A particle in a convex hexagon

The vertices are A(4, 0), B(10, 6), C(4, 7), D(1, 7), E(0, 3) and F(0, 1). Bound the lowest eigenvalue λ of the continuum −∇² with hard walls.

Bounds are rounded outwards (lower ones down, upper ones up), and mean energies are rounded up. Gaps and errors come from the printed bounds.

Each side has a linear function d that vanishes on it, and a point's distance from it is d/|∇d|.

side | function | length | value at (3, 4) | length/distance
AB | d₁ = y + 4 − x | 6√2 | 5 | 12/5
BC | d₂ = 46 − x − 6y | √37 | 19 | 37/19
CD | d₃ = 7 − y | 3 | 3 | 1
DE | d₄ = 4x + 3 − y | √17 | 11 | 17/11
EF | d₅ = x | 2 | 3 | 2/3
FA | d₆ = x + 4y − 4 | √17 | 15 | 17/15

The area is S = 45, the perimeter P = 27.814, and the last column adds up to Q = 8.6928. As 4d₁ + 3d₃ + d₄ = 40, the inradius is R ≤ 40/(4√2 + 3 + √17) ≤ 3.130. With j = 2.4048255… the first zero of J₀, the classical inequalities for convex regions give:

name | inequality | bound
Hersch | λ ≥ (π/2R)² | 0.2518
Makai | λ ≥ (πP/4S)² | 0.2356
Faber–Krahn | λ ≥ πj²/S | 0.4037
Pólya–Szegő | λ ≤ j²Q/2S | 0.5586
Pólya | λ ≤ (πP/2S)² | 0.9427

Next, |∇ψ|² = (1/5)(∂xψ + 2∂yψ)² + (1/5)(2∂xψ − ∂yψ)². The longest chords in these directions are (42/13)×(1, 2) (between A and (94/13, 84/13)) and (10/3)×(2, −1) (between D and (23/3, 11/3)). On a chord t×v, the squared derivative along v costs at least π²/t², so λ ≥ π²(169/8820 + 9/500) ≥ 0.3667.

Barta's bound is the infimum of −∇²φ/φ for a positive φ. With φ = d₁^0.75 d₂^0.85 d₄^0.55 d₅^0.35 d₆^0.35 that ratio is

0.375/d₁² + 4.7175/d₂² + 4.2075/d₄² + 0.2275/d₅² + 3.8675/d₆² + 6.375/(d₁d₂) + 4.125/(d₁d₄) + 0.525/(d₁d₅) − 1.575/(d₁d₆) − 1.87/(d₂d₄) + 0.595/(d₂d₅) + 14.875/(d₂d₆) − 1.54/(d₄d₅) − 0.245/(d₅d₆).

Exact Bernstein coefficients on 6 triangles show it to be at least 0.261. At (3.2, 4), where d = (4.8, 18.8, 3, 11.8, 3.2, 15.2), it is 0.2626. This bound is below Faber–Krahn's.

Crouzeix–Raviart elements prove λ₂ ≥ 0.997, so Temple's bound is mean − variance/(0.997 − mean). The trial states are d₁d₂d₃d₄d₅d₆ times a polynomial. The mean energy and variance below belong to the polynomial that is best for Temple, and Rayleigh's upper bound has its own.

degree | terms | mean | variance | Temple | Rayleigh | gap/Rayleigh | time
0 | 1 | 0.6846 | 0.495 | no bound | 0.6846 | – | 6 ms
1 | 3 | 0.5369 | 0.13167 | 0.2507 | 0.5166 | 51% | 9 ms
2 | 6 | 0.5351 | 0.12653 | 0.2611 | 0.4892 | 47% | 10 ms
4 | 15 | 0.5453 | 0.11738 | 0.2854 | 0.4738 | 40% | 10 ms
6 | 28 | 0.5407 | 0.10833 | 0.3032 | 0.4682 | 35% | 20 ms
8 | 45 | 0.5345 | 0.09965 | 0.3190 | 0.4660 | 32% | 40 ms

Lehmann–Goerisch with 781 quintic finite-element functions gives 0.4638587 ≤ λ ≤ 0.4638590. Measured from the latter, Temple's error at degree 8 is about 68 times Rayleigh's. At C, with 170.5°, ψ grows as r^1.06, but these polynomials as r².